Two strictly correlated electrons in a power-law dot with an exponential core

In the continuous plane, two electrons have a density ρ that is the sum of a part ∝ exp(−2r), holding 1.2, and a part ∝ (1 + r²/36)⁻⁴, holding 0.8. Pairs at distance d repel with w = 1/d − 1/√(d² + 16). V is the least mean repulsion of any plan, a joint distribution of the two positions with density ρ.

Bounds on the repulsion are rounded outwards (lower ones down, upper ones up). Gaps come from the printed numbers.

The distance is at most r₁ + r₂, with equality on opposite sides of the centre. Its mean is therefore at most ∫rρ ≈ 1.2·1 + 0.8·3.534 ≈ 4.027, and as w is falling and convex, V ≥ w(∫rρ) ≥ 0.072. Convexity also makes it best to match small radii with large ones, since swapping partners brings two distances closer together whenever one pair has both larger radii. With N(r) the mean number within r, the optimal plan has N(r₁) = t and N(r₂) = 2 − t, for t uniform in (0, 1). The two radii meet at r = 1.33.

To bound its energy, cut t into K equal slices. Since w is convex, a pair's mean repulsion in a slice is at least w at its mean distance (Jensen), and at most the chord of w there, drawn across all distances that the positions' ranges allow (w at the least, if they are unbounded). For K = 5, with the chords from unrounded radii:
t | inner radius | outer radius | mean distance | repulsion ≥ | ≤
0 to 0.2 | 0 to 0.356 | 4.61 to ∞ | 0.22298 + 6.6834 | 0.0194 | 0.0531
0.2 to 0.4 | 0.356 to 0.570 | 3.16 to 4.61 | 0.464 + 3.81 | 0.0631 | 0.0711
0.4 to 0.6 | 0.570 to 0.787 | 2.29 to 3.16 | 0.6772 + 2.693 | 0.1055 | 0.1130
0.6 to 0.8 | 0.787 to 1.03 | 1.72 to 2.29 | 0.906 + 1.99 | 0.1428 | 0.1496
0.8 to 1 | 1.03 to 1.33 | 1.33 to 1.72 | 1.175 + 1.517 | 0.1640 | 0.1703

Averaging over the slices, with the last upper bound standing for V in gap/V:
K | V ≥ | V ≤ | gap/V | time
1 | 0.072 | 0.515 | 440% | <0.01 s
2 | 0.092 | 0.177 | 84% | <0.01 s
5 | 0.09896 | 0.11142 | 12% | 0.01 s
20 | 0.10049 | 0.10139 | 0.89% | 0.03 s
100 | 0.100631 | 0.100682 | 0.051% | 0.2 s
500 | 0.1006399 | 0.1006432 | 0.0033% | 0.8 s

The dual certificate is the Kantorovich potential u, with u′(r) = w′(r + f), where f is the partner's radius, and u(∞) = 0. Then u(r₁) + u(r₂) − w(d) is greatest on the plan, where it equals 0.332, so V = ∫ρu − 0.332. Uncertified values:
r | N(r) | f | w(r + f) | u(r) | u(f)
0.066 | 0.010 | 10.95 | 0.005 | 0.332 | 0.005
0.16 | 0.051 | 7.34 | 0.016 | 0.331 | 0.016
0.3 | 0.152 | 5.16 | 0.035 | 0.330 | 0.037
0.46 | 0.296 | 3.80 | 0.064 | 0.326 | 0.069
0.62 | 0.447 | 2.92 | 0.095 | 0.319 | 0.108
0.79 | 0.603 | 2.28 | 0.127 | 0.307 | 0.152
0.97 | 0.753 | 1.84 | 0.151 | 0.290 | 0.193
1.2 | 0.919 | 1.476 | 0.166 | 0.265 | 0.233
1.4 | 1.040 | 1.264 | 0.167 | 0.242 | 0.258
2 | 1.307 | 0.896 | 0.143 | 0.177 | 0.298
3.2 | 1.608 | 0.562 | 0.084 | 0.094 | 0.322
5.2 | 1.851 | 0.297 | 0.035 | 0.037 | 0.330